The anatomy of a DQG certificate for H₂SiSiH with its H1–Si1–Si2–H2 dihedral at 80°, (7e, 7o)

The model geometry is planar Cs, with these bond lengths in Å: Si1–Si2 2.29; Si1–H1 1.53; Si2–H2 1.50; Si2–H3 1.49. Angles: H2–Si2–Si1 130°, H3–Si2–Si1 123°, H1–Si1–Si2 87°. Dihedral: H2–Si2–Si1–H1 0°. From there the two halves turn rigidly about Si1–Si2, until the dihedral H1–Si1–Si2–H2 is 80°. H is the Coulomb Hamiltonian of 7 electrons in the 7 natural orbitals of a doublet CASSCF/cc-pVDZ solution, with 12 inner orbitals kept full. This finite model is defined by its integrals in double precision, and its lower bounds say nothing about the continuum.

Orbitals (main atomic weights):
1: σ(Si1–Si2, Si2–H3); Si2 3s 34%, H3 1s 19%, Si1 3p 18%
2: σ(Si1–Si2, Si2–H3); Si2 3p 43%, H3 1s 34%
3: mixed; Si1 3p 44%, Si1 3s 33%
4: mixed; Si1 3p 62%, Si2 3p 27%
5: mixed; Si2 3p 46%, Si1 3p 43%
6: σ*(Si1–Si2); Si1 3p 41%, Si2 3s 27%
7: σ*(Si2–H3); Si2 3p 47%, H3 1s 35%

The determinant Φ with occupations |2221000⟩ and unpaired spins up lies at −579.4769 hartree. E is H's lowest doublet eigenvalue, in millihartree (mEh) from there, and −E will be called the correlation energy. Which spin and symmetry blocks of the D, Q and G conditions carry the lower bound, and which squares hold its slack?

Energy bounds are rounded outwards (lower ones down, upper ones up). The gaps and percentages that follow come from the printed numbers, except the channels' shares in Φ and Ψ, which are rounded to add up to 100%.

⟨H⟩ is linear in the one- and two-electron density matrices (the moments), so its minimum under conditions that every state obeys is a lower bound, here certified in interval arithmetic. The minimizing moments are called the optimum. With annihilators a, occupations n = a†a and their total N, ⟨B†B⟩ ≥ 0 for any linear combination B of monomials aa (D), a†a† (Q) or a†a (G). For aaa (T1) or a†aa (T2), the three-electron terms cancel in ⟨B†B + BB†⟩ ≥ 0. T2′ is ⟨B†B + CC†⟩ ≥ 0, where C is of type a†aa and B adds single annihilators to it. The moments are averaged over the doublet (Φ's and Ψ's below, too), and obey the sum rules ⟨S²⟩ = 3/4 and ⟨X(N − 7)⟩ = 0 for X = 1 or a†a. So the 7 electrons form 15/2 singlet and 27/2 triplet pairs, as do the 7 holes. The singlet operators are P(p,q) = (a_p↑a_q↓ + a_q↑a_p↓)/√2, P(p,p) = a_p↑a_p↓ and C(p,q) = (a†_p↑a_q↑ + a†_p↓a_q↓)/√2, and the triplets are represented by R(p,q) = a_p↑a_q↑ and M(p,q) = a†_p↑a_q↓. Each condition thus splits into a singlet and a triplet channel, which are matrices with a row for each operator.

Full CI (784 doublet functions) gives a state Ψ with the leading weights |2221000⟩ 0.912, |2201200⟩ 0.030, |2211100⟩ 0.011, |2210200⟩ 0.0077, |2021002⟩ 0.0033, |1121011⟩ 0.0032 and occupations 1.981, 1.974, 1.896, 0.990, 0.105, 0.033, 0.021. Ψ proves E ≤ −56.234 and is numerically exact, so a lower bound's gap to that is its own slack. DQG gives E ≥ −72.35 in 0.2 s, a gap of 16.116 mEh, or 29% of the correlation energy.

The multipliers found write H − L = Σ w B†B, with L the bound and w ≥ 0 in mEh, up to the sum rules and the spin average. So in Φ the squares add up to −L = 72.35 mEh. These are the largest, with the leading terms of each normalized B (all such details are uncertified).
block | terms of B that annihilate Φ | its other terms | w | ⟨B†B⟩ in Φ | product
G singlet | 0.58 C(2,7) + 0.45 C(1,6) + 0.27 C(3,5) + … | 0.10 C(5,4) + 0.10 C(1,1) + 0.10 C(5,3) + 0.08 C(7,2) + 0.07 C(6,1) + … | 424 | 0.036 | 15.3
G singlet | 0.41 C(1,2) + 0.40 C(6,7) + 0.33 C(7,7) + … | −0.25 C(3,3) + 0.25 C(2,2) − 0.18 C(4,4) + 0.09 C(1,1) + 0.08 C(5,3) + … | 826 | 0.013 | 10.7
G triplet | 0.69 M(2,7) + 0.47 M(1,7) + 0.33 M(2,6) + … | −0.08 M(7,2) − 0.05 M(7,1) − 0.04 M(6,2) − 0.03 M(6,1) + 0.02 M(4,2) + … | 521 | 0.013 | 6.77
D singlet | 0.58 P(6,6) − 0.50 P(6,7) + 0.42 P(5,5) + … | 0.16 P(3,3) − 0.06 P(1,2) + 0.05 P(1,1) + 0.03 P(2,2) + … | 201 | 0.031 | 6.23
That is 54% of the sum.

In Ψ they add up to the gap, and the bound would be exact if every B annihilated Ψ. These are the largest there.
block | terms of B that annihilate Φ | its other terms | w | ⟨B†B⟩ in Ψ | product
G singlet | 0.41 C(1,2) + 0.40 C(6,7) + 0.33 C(7,7) + … | −0.25 C(3,3) + 0.25 C(2,2) − 0.18 C(4,4) + 0.09 C(1,1) + 0.08 C(5,3) + … | 826 | 0.0017 | 1.40
G singlet | 0.58 C(2,7) + 0.45 C(1,6) + 0.27 C(3,5) + … | 0.10 C(5,4) + 0.10 C(1,1) + 0.10 C(5,3) + 0.08 C(7,2) + 0.07 C(6,1) + … | 424 | 0.0024 | 1.02
G triplet | 0.47 M(6,7) − 0.47 M(6,6) + 0.38 M(1,3) + … | −0.04 M(5,3) − 0.03 M(5,4) − 0.02 M(4,4) + 0.02 M(6,2) + 0.01 M(5,2) + … | 280 | 0.0034 | 0.952
G singlet | 0.42 C(3,5) + 0.36 C(3,6) − 0.32 C(3,4) + … | 0.17 C(4,4) + 0.09 C(5,3) − 0.09 C(3,3) + 0.06 C(4,2) − 0.06 C(4,1) + … | 131 | 0.0070 | 0.917
That is 27% of the sum.

Each channel's share of those two sums, over all its squares before rounding, and the bound without it:
channel | rows | in Φ | in Ψ | E ≥ without it | factor on the gap
D singlet | 28 | 21% | 14% | −79.1 | ×1.42
D triplet | 21 | < 1% | 3% | −72.49 | ×1.01
Q singlet | 28 | 13% | 13% | −78.0 | ×1.35
Q triplet | 21 | < 1% | 2% | −72.45 | ×1.01
G singlet | 49 | 49% | 40% | −319 | ×16.3
G triplet | 49 | 17% | 28% | −78.2 | ×1.36

Without the G singlet, the optimum violates G, for example on orbitals 1, 2 [σ(Si1–Si2, Si2–H3)], 6 [σ*(Si1–Si2)] and 7 [σ*(Si2–H3)]. Take B₁ = a†₂↑a₆↑, B₂ = a†₂↑a₁↑ and B₃ = a†₇↑a₆↑.
rounded mean of | Ψ | optimum
B₁†B₁ = (1−n₂↑)n₆↑ = n₆↑ − n₂↑n₆↑ | 0.005 | 0.103
B₂†B₂ = n₁↑(1−n₂↑) = n₁↑ − n₁↑n₂↑ | 0.013 | 0.081
B₃†B₃ = n₆↑(1−n₇↑) = n₆↑ − n₆↑n₇↑ | 0.016 | 0.050
B₁†B₂ = (1 − n₂↑)a†₆↑a₁↑ | 0.000 | 0.100
B₁†B₃ = −n₆↑a†₇↑a₂↑ | 0.000 | 0.052
B₂†B₃ = a†₁↑a₂↑a†₇↑a₆↑ = a†₁↑a†₇↑a₆↑a₂↑ | −0.004 | −0.062
For B = B₁ − B₂ − B₃, the last column gives ⟨B†B⟩ = 0.103 + 0.081 + 0.050 − 2×0.100 − 2×0.052 − 2×0.062 = −0.194, against 0.026 in Ψ.

Without the D singlet, the optimum violates D, for example on orbitals 4, 5 [mixed]. Take B₁ = a₅↓a₅↑ and B₂ = a₄↓a₄↑.
rounded mean of | Ψ | optimum
B₁†B₁ = n₅↑n₅↓ | 0.040 | 0.044
B₂†B₂ = n₄↑n₄↓ | 0.006 | 0.011
B₁†B₂ = a†₅↑a†₅↓a₄↓a₄↑ | −0.003 | −0.083
In the last column the cross term's size exceeds the Cauchy–Schwarz limit √(0.044×0.011) = 0.022. For B = B₁ + B₂, ⟨B†B⟩ = 0.044 + 0.011 − 2×0.083 = −0.111, against 0.040 in Ψ.

Without the G triplet, the optimum violates G, for example on orbitals 5 [mixed] and 6 [σ*(Si1–Si2)]. Take B₁ = a†₅↑a₅↓ and B₂ = a†₆↑a₆↓.
rounded mean of | Ψ | optimum
B₁†B₁ = (1−n₅↑)n₅↓ = n₅↓ − n₅↑n₅↓ | 0.013 | 0.003
B₂†B₂ = (1−n₆↑)n₆↓ = n₆↓ − n₆↑n₆↓ | 0.010 | 0.001
B₁†B₂ = a†₅↓a₅↑a†₆↑a₆↓ = a†₅↓a†₆↑a₆↓a₅↑ | −0.002 | −0.008
In the last column the cross term's size exceeds the Cauchy–Schwarz limit √(0.003×0.001) = 0.002. For B = B₁ + B₂, ⟨B†B⟩ = 0.003 + 0.001 − 2×0.008 = −0.012, against 0.019 in Ψ.

Without the Q singlet, the optimum violates Q, for example on orbitals 3, 4 [mixed]. Take B₁ = a†₃↑a†₃↓ and B₂ = a†₄↑a†₄↓.
rounded mean of | Ψ | optimum
B₁†B₁ = (1−n₃↑)(1−n₃↓) = 1 − n₃↑ − n₃↓ + n₃↑n₃↓ | 0.037 | 0.047
B₂†B₂ = (1−n₄↑)(1−n₄↓) = 1 − n₄↑ − n₄↓ + n₄↑n₄↓ | 0.015 | 0.016
B₁†B₂ = a₃↓a₃↑a†₄↑a†₄↓ = a†₄↑a†₄↓a₃↓a₃↑ | −0.001 | −0.072
In the last column the cross term's size exceeds the Cauchy–Schwarz limit √(0.047×0.016) = 0.027. For B = B₁ + B₂, ⟨B†B⟩ = 0.047 + 0.016 − 2×0.072 = −0.081, against 0.050 in Ψ.

Adding three-index channels to DQG, one at a time:
added | rows | E ≥ | gap closed | seconds
T1 doublet | 112 | −61.04 | 70% | 0.5
T1 quartet | 35 | −70.23 | 13% | 0.3
T2′ doublet | 350 | −56.881 | 96% | 3.6
T2′ quartet | 147 | −64.00 | 52% | 0.6
all four | 644 | −56.849 | 96% | 4.4